An angle-dependent inverse-square term in two dimensions

(a) In polar coordinates in two dimensions, let K = −∇² − 2/r + V(θ)/r² with V = 1 + (1/5) cos 2θ (ħ²/2m = 1). Decide whether K is bounded below, and if so enclose its lowest energy E₀.
(b) As in (a), with V = 1 + cos 2θ.

Bounds are rounded outwards (lower ones down, upper ones up). Gaps and percentages come from the rounded numbers as printed.

(a) Let Λ be the lowest level of the angular operator H = −d²/dθ² + V. The radial problem has Λ/r², so by Hardy's inequality K is bounded below if Λ > 0, and not if Λ < 0. The ground state of H has no node, so work among states even in θ. With c = cos θ ∈ [−1, 1], V = 2c²/5 + 4/5.

For real W(θ), integrating ‖ψ′ + Wψ‖² by parts gives H = A†A + U, with A = d/dθ + W and U = V + W′ − W². As A†A ≥ 0, Λ ≥ inf U, and a number lies under U if the difference can be written with no negative term. With W = ac sin θ, U = a²c⁴ + (−a² + 2a + 2/5)c² + 4/5 − a, and inf U is largest near a = −0.198. For W = −(c/5) sin θ,
  W′ = 1/5 − 2c²/5 and W² = c²/25 − c⁴/25
  U = c⁴/25 − c²/25 + 1
  U − 99/100 = c⁴/25 − c²/25 + 1/100 = (1/25)(c² − 1/2)² ≥ 0
so Λ ≥ 99/100 = 0.99.

Take ψ = 1 − c²/12, so that ψ′ = (c/6) sin θ. Averaging over the normalized measure, ⟨cⁿ⁺²⟩/⟨cⁿ⟩ = (n + 1)/(n + 2) and odd moments vanish, so ⟨c²⟩ = 1/2, ⟨c⁴⟩ = 3/8 and ⟨c⁶⟩ = 5/16. Then
  norm = ⟨c⁴/144 − c²/6 + 1⟩ = 1/384 − 1/12 + 1 = 353/384
  kinetic = ⟨−c⁴/36 + c²/36⟩ = −1/96 + 1/72 = 1/288
  potential = ⟨c⁶/360 − 11c⁴/180 + 4c²/15 + 4/5⟩ = 1/1152 − 11/480 + 2/15 + 4/5 = 5249/5760
and Λ ≤ (1/288 + 5249/5760)/(353/384) = 5269/5295 < 0.995090.

So K is bounded below. Its Friedrichs extension has E₀ = −4/(1 + 2√Λ)², which increases with Λ: E₀ ≥ −4/(1 + 2√(99/100))² = −4/(1 + 3√11/5)² > −0.447430 and E₀ ≤ −4/(1 + 2√(5269/5295))² < −0.445904.

So −0.447430 ≤ E₀ ≤ −0.445904, a gap of 0.34% of the binding energy. Numerically (uncertified) E₀ ≈ −0.4459299. On the same scale the lower bound misses it by 0.34%, and the upper by 0.0058%.

(b) With c = cos θ ∈ [−1, 1], V = 2c².

With W = ac sin θ, U = a²c⁴ + (−a² + 2a + 2)c² − a, and inf U is largest near a = −0.862. For W = −(4c/5) sin θ,
  W′ = 4/5 − 8c²/5 and W² = 16c²/25 − 16c⁴/25
  U = 16c⁴/25 − 6c²/25 + 4/5
  U − 31/40 = 16c⁴/25 − 6c²/25 + 1/40 = (16/25)(c² − 3/16)² + 1/400 ≥ 0
so Λ ≥ 31/40 = 0.775.

Take ψ = 1 − 2c²/5, so that ψ′ = (4c/5) sin θ. Averaging over the normalized measure, ⟨cⁿ⁺²⟩/⟨cⁿ⟩ = (n + 1)/(n + 2) and odd moments vanish, so ⟨c²⟩ = 1/2, ⟨c⁴⟩ = 3/8 and ⟨c⁶⟩ = 5/16. Then
  norm = ⟨4c⁴/25 − 4c²/5 + 1⟩ = 3/50 − 2/5 + 1 = 33/50
  kinetic = ⟨−16c⁴/25 + 16c²/25⟩ = −6/25 + 8/25 = 2/25
  potential = ⟨8c⁶/25 − 8c⁴/5 + 2c²⟩ = 1/10 − 3/5 + 1 = 1/2
and Λ ≤ (2/25 + 1/2)/(33/50) = 29/33 < 0.87879.

So K is bounded below. Its Friedrichs extension has E₀ = −4/(1 + 2√Λ)², which increases with Λ: E₀ ≥ −4/(1 + 2√(31/40))² > −0.52485 and E₀ ≤ −4/(1 + 2√(29/33))² < −0.48397.

So −0.52485 ≤ E₀ ≤ −0.48397, a gap of 8.4% of the binding energy. Numerically (uncertified) E₀ ≈ −0.484173. On the same scale the lower bound misses it by 8.4%, and the upper by 0.042%.